The ground-state spin of Fe₄Ni₃ as a vertex-sharing double cubane

Sites 1, 2, 3 are Ni²⁺ (s = 1); sites 4, 5, 6, 7 are Fe³⁺ (s = 5/2). H = Σ J Sᵢ·Sⱼ over 12 bonds (model values, cm⁻¹):
J = 40 on 1–4, 2–4, 3–4, 4–5, 4–6, 4–7, 5–6, 5–7, 6–7
J = 20 on 1–2, 1–3, 2–3
Without diagonalizing, which total spin from 0 to 13 has the least energy E(S)? M is the total Sᶻ.

Bounds are rounded outwards (lower ones down, upper ones up). Differences and the percentage come from the printed bounds.

Lieb–Mattis fails on the loop 1–2–3–1, with its 3 antiferromagnetic bonds. A best collinear state turns 4, 5 down and frustrates 1–2, 1–3, 2–3, 4–5, 6–7, for an energy −1860 + 2×560 = −740 and |M| = 3.

S(A) sums the spins on the sites A, and a ⊗ b → c gives the sizes of two spins and of their sum. In a coupled state Sᵢ acts as gᵢS(A) (projection theorem), with g = 1 at first. Joining A to B adds the energy K times the product S(A)·S(B), where K = Σ J gᵢgⱼ over the bonds between them:
  Align S(1,2,3,5) to 11/2: g = 2/11 for s = 1 and 5/11 for s = 5/2, inner bonds 3×20×1 = 60.
  S₆ with S₇, 5/2 ⊗ 5/2 → 0: product (0 − 8.75 − 8.75)/2 = −8.75, K = 40, energy −350.
  S(1,2,3,5) with S₄, 11/2 ⊗ 5/2 → 3: product (12 − 35.75 − 8.75)/2 = −16.25, K = 3×40×(2/11) + 40×(5/11) = 40, energy −650.
So min E ≤ 60 − 350 − 650 = −940, with S = 3 carried by S(1…5). DMRG finds nothing lower, which leaves E(3) ≤ −940. Any sector with a lower bound above that is out.

Split H − 80M into solvable pieces, whose minima add up to a lower bound. M′ is a piece's own M:
  20 S₄·S(1,2,3) is least at 5/2 ⊗ 3 → 1/2: 20×(−10) = −200
  10 S(1,2,3,4)² is least at spin 1/2: 10×0.75 = 7.5
  20 S(4,5,6,7)² − 80M′ is least at spin 1: 20×2 − 80×1 = −40
Bonds in several pieces get their full J: 2×20 = 40 on 1–4. The pieces' fields total 0 on 1, 2, 3; 80 on 4, 5, 6, 7. The field missing on single spins costs at most 3×80×1 = 240. Subtract the squares' s(s+1) terms, 847.5. The sum is −200 + 7.5 − 40 − 240 − 847.5 = −1320, so at M = S, E(S) ≥ −1320 + 80S. That reaches −940 at S ≈ 4.75, and excludes S ≥ 5.

A moment bound minimizes ⟨H⟩ requiring only ⟨O†O⟩ ≥ 0 for spin polynomials O of a given degree (at degree 3, scalars and vectors on connected sites), and that S² acts as S(S+1) in the moments used. Optimality adds two facts about a sector's lowest state: ⟨[H, Sᵢ·Sⱼ×Sₖ]⟩ = 0, and ⟨[O, [H, O]]⟩ ≥ 0 for O = Σ c Sᵢ·Sⱼ. Certified bounds on E(S) (costs are for S = 2), with a dash where one wasn't run:
S | multiplets | degree 1 (5 moments, <0.1 s) ≥ | degree 2 (33, <0.1 s) ≥ | + optimality (33, 0.1 s) ≥ | + degree 3 (107, 0.5 s) ≥ | trial ≤
0 | 117 | −876.67 | – | – | – | –
1 | 330 | −974.89 | −908.05 | −908.05 | −904.21 | −899.99
2 | 486 | −1029.89 | −940.01 | −940.01 | −940.01 | −939.99
3 | 567 | −1069.88 | −940.01 | −940.01 | −940.01 | −940.00
4 | 571 | −1080.95 | −900.01 | – | – | –
The spins not listed are already excluded.

Degree 1 removes S = 0; degree 2 removes S = 1 and 4; optimality removes none; degree 3 removes none. E(3) is enclosed to 0.01 cm⁻¹ (0.0011% of 940). The bounds don't decide between S = 2 and 3. The trial energy for S = 2 is within 0.01 cm⁻¹ of that for 3, and E(2) is enclosed to 0.02.